TM gap above band 6 of a hexagonal photonic crystal of round rods, with plane group p6mm

Light in the plane of an infinite crystal obeys −∇²E = (2πν)² εE, for the field perpendicular to the plane, where ν is 1 over the vacuum wavelength. The cell is spanned by two unit vectors 120° apart. With centres in fractional coordinates, ε = 12 in discs of radius 0.17 centred at (1/3, 2/3) and (2/3, 1/3); and ε = 1 elsewhere. Bound max ν₆(k) and min ν₇(k) over the Brillouin zone.

Bounds, including that on |k|, are rounded outwards (lower ones down, upper ones up). So are the percentages that bound gap/midgap, which come from the printed bounds on ν.

Wave vectors are listed in the reciprocal basis, so exp(2πi G·r) is periodic for integers G = (h, j), and |G|² = (4/3)[h² + hj + j²]. The discs fill f = 2×π×0.17²/(√3/2) ≈ 0.20968 of the cell. So ε has mean 3.306 and Fourier coefficients 11 × f F S, where F = 2J₁(x)/x at x = 2π|G| × radius, and S is the mean of exp(−2πi G·r) over the centres. These are the first few, with each entry calculated from unrounded values:

G | G² | x | F | S | coefficient
(1, 0) | 4/3 | 1.23 | 0.822 | −0.5 | −0.947
(1, 1) | 4 | 2.14 | 0.528 | 1 | 1.218
(2, 0) | 16/3 | 2.47 | 0.410 | −0.5 | −0.472
(2, 1) | 28/3 | 3.26 | 0.144 | −0.5 | −0.167
(3, 0) | 12 | 3.70 | 0.029 | 1 | 0.067
(2, 2) | 16 | 4.27 | −0.076 | 1 | −0.176
(3, 1) | 52/3 | 4.45 | −0.097 | −0.5 | 0.112

Write [g] for a function's matrix in the kept plane waves. Ritz's method, with [ε], gives upper bounds. By Cauchy–Schwarz, multiplication by a positive g is at least the operator that is [1/g]⁻¹ on those waves and 0 on the rest. Apply that to g = c − ε, with a constant c > 12. The omitted waves then decouple and see ε = c. So replacing [ε] by c − [1/g]⁻¹ gives lower bounds, so long as each omitted wave has |k + G|² ≥ cν².

Symmetry and time reversal leave 1/12 of the zone, a triangle with corners Γ = (0, 0), M = (1/2, 0) and K = (1/3, 1/3). There |k| ≤ 0.667, so c = (least omitted |G| − 0.667)²/0.92², rounded down, serves up to ν = 0.92. Where a coarse search puts the edges:

waves | next G² | c | ν₆ at K | ν₇ at Γ | time
13 | 16/3 | 3.18 | ≤ 0.908, no lower bound | ≤ 0.797, no lower bound | 3 ms
43 | 52/3 | 14.4 | [0.639, 0.721] | [0.751, 0.769] | 9 ms
121 | 48 | 46.3 | [0.6988, 0.7059] | [0.7652, 0.7665] | 29 ms
349 | 388/3 | 135 | [0.7035, 0.7048] | [0.76601, 0.76616] | 0.3 s

With 349 waves, the symmetry points and corners have:

k | vacuum ν² | ν₆ | ν₇
Γ | 0, 4/3 (×6) | [0.670, 0.673] | [0.766, 0.767]
M | 1/3 (×2), 1 (×2), 7/3 (×4) | [0.696, 0.698] | [0.859, 0.860]
K | 4/9 (×3), 16/9 (×3), 28/9 (×6) | [0.703, 0.705] | [0.851, 0.852]

The quadratic form is convex in k. So on a triangle, the top Ritz value in the centre's six lowest states is greatest at a corner, and bounds ν₆ from above. Five triangles give ν₆ ≤ 0.7149, as the worst cell keeps the better bound that the same test gave on a larger cell, from which it was cut:

corners | its ν there | bound kept from a larger cell
Γ, (1/4, 0), (1/6, 1/6) | 0.6946, 0.6912, 0.6976 | –
(1/6, 1/6), (1/3, 1/12), K | 0.6969, 0.7004, 0.7156 | 0.7149 on (1/6, 1/6), M, K
(1/4, 0), M, (1/6, 1/6) | 0.6900, 0.7083, 0.6991 | –
(1/3, 1/12), (5/12, 1/6), K | 0.7022, 0.7027, 0.7107 | –
(1/3, 1/12), M, (5/12, 1/6) | 0.6985, 0.7006, 0.7045 | –

For ν₇, take the lower-bound form, replace it by its tangent in k at the centre, and add a large penalty, of rank six, on its own six lowest states there. The least eigenvalue is then at most ν₇², and concave in k, so it's least at a corner. Five triangles give ν₇ ≥ 0.7547:

corners | its ν there
Γ, (1/8, 0), (1/12, 1/12) | 0.7547, 0.7834, 0.7873
(1/12, 1/12), (1/4, 0), (1/6, 1/6) | 0.7869, 0.8163, 0.8281
(1/8, 0), (1/4, 0), (1/12, 1/12) | 0.7844, 0.8181, 0.7871
(1/6, 1/6), M, K | 0.8151, 0.8372, 0.8270
(1/4, 0), M, (1/6, 1/6) | 0.8176, 0.8374, 0.8192

Now bisect the worst cell repeatedly, each half keeping its parent's bound if that is better.

triangles | max ν₆ ≤ | min ν₇ ≥ | gap/midgap ≥ | time
1 + 1 | 0.7288 | 0.6769 | not proved | 0.1 s
5 + 5 | 0.7149 | 0.7547 | 5.4% | 0.6 s
20 + 20 | 0.7049 | 0.7660 | 8.3% | 2.6 s
80 + 20 | 0.7048 | 0.7660 | 8.3% | 4.3 s

So 0.7048 < ν < 0.7660 has no TM mode. Conversely ν₆ ≥ 0.7035 at K and ν₇ ≤ 0.76616 at Γ, which encloses both edges and limits the ratio to 8.6%. Before rounding, the cutoff's uncertainty in those two levels makes up nearly all of the enclosures' combined width. Those two Ritz states hold 96% and 39% of their electric energy where ε = 12.

With 151 waves and other sizes:

radius | max ν₆ | min ν₇
0.14 | [0.805, 0.819] | [0.773, 0.786]
0.16 | [0.728, 0.738] | [0.767, 0.769]
0.18 | [0.670, 0.678] | [0.759, 0.762]
0.2 | [0.625, 0.631] | [0.739, 0.743]

Raising ε anywhere lowers every frequency, so 0.738 < ν < 0.759 stays free of TM modes even if each radius errs independently by up to 0.01.